The transverse-field Ising model on a ring of 9 with second-neighbour bonds, at Γ = 1

With Pauli matrices on 9 sites, H = C − Γ Σ Xᵢ and C = Σ J ZᵢZⱼ over 18 bonds:
J = 1 on 1–2, 1–9, 2–3, 3–4, 4–5, 5–6, 6–7, 7–8, 8–9
J = −1 on 1–3, 1–8, 2–4, 2–9, 3–5, 4–6, 5–7, 6–8, 7–9
Bound the lowest energy E₀.

Bounds are rounded outwards (lower ones down, upper ones up), and the values g(b) are rounded down before they are summed. Errors come from the printed bounds.

C is least, −12, in 18 configurations, such as {1,3,5,7} down, which frustrates 1–8, 7–9, 8–9. So −12 − 9×1 = −21 ≤ E₀ ≤ −12. Give each site half of its bonds' energy, of size at most ½Σ|J|. Xᵢ anticommutes with that, so E₀ ≥ −9×√(1² + 2²) ≥ −20.125. That ignores frustration. Sharing out only 0.45C, and bounding the rest by C's minimum, E₀ ≥ −0.55×12 − 9×√(1² + 0.9²) ≥ −18.709.

No off-diagonal element is positive, so E₀ ≥ min Hψ/ψ over configurations, for any ψ > 0 (Barta). Take ψ = r^(C/2) with r = 0.651. If flipping site i raises C by 2bᵢ, then Hψ/ψ = Σ g(bᵢ) with g(b) = −b/2 − 0.651ᵇ, which is at least −2.18 at b = 4, −1.424 at 2, −1 at 0, −1.36 at −2, −3.568 at −4. The worst configuration at each value of C:
C | configurations | down spins of the worst | Hψ/ψ
−12 | 18 | {1,3,5,7} | 5g(4) + 2g(2) + 2g(0) ≥ −15.748
−8 | 18 | {1,3,5} | 3g(4) + 4g(2) + 2g(−2) ≥ −14.956
−4 | 108 | {1,2,4,6} | 2g(4) + 3g(2) + 2g(0) + g(−2) + g(−4) ≥ −15.56
0 | 188 | {1,5} | 4g(2) + 2g(0) + 2g(−2) + g(−4) ≥ −13.984
4 | 162 | {1,2,6} | 2g(2) + 3g(0) + 2g(−2) + 2g(−4) ≥ −15.704
8 | 18 | {1,2,5,6} | 2g(0) + 6g(−2) + g(−4) ≥ −13.728
So Barta's bound is E₀ ≥ −15.748.

The eigenvector certifies −15.44269 ≤ E₀ ≤ −15.44268. It has mean X ≈ 0.53, and weight ≈ 0.79 on the 18 minima of C. Optimized Barta and Rayleigh bounds, with sizes counted after symmetry, and errors from that upper end relative to the 3.44268 that it gains below −12:
  log ψ ∝ C (1 parameter): −15.742 (8.7%) and −15.398 (1.3%)
  a weight per bond (2 parameters): −15.602 (4.6%) and −15.404 (1.1%)
  + ZᵢZⱼ at distance 2 (4 parameters): −15.497 (1.6%) and −15.428 (0.43%)
  + any function of each bᵢ (6 parameters): −15.458 (0.45%) and −15.4421 (0.017%)
Minimizing ⟨H⟩ subject only to ⟨O†O⟩ ≥ 0 needs no enumeration. It gives −17.054 (47%; 13 moments) with O spanned by 1 and single Paulis, −17.054 (47%; 29 moments) with bond ZZ too and −16.321 (26%; 181 moments, 0.4 s) with all bond strings.

The two simple lower bounds at other fields, each retuned, with wC shared out among the sites and the rest bounded by C's minimum:
Γ | w | anticommutation ≥ | r | Barta ≥ | E₀ ≤
0.25 | 0.1 | −13.69 | 0.45 | −12.66 | −12.59
3 | 1 | −32.45 | 0.841 | −29.75 | −29.02
10 | 1 | −91.79 | 0.95 | −90.78 | −90.48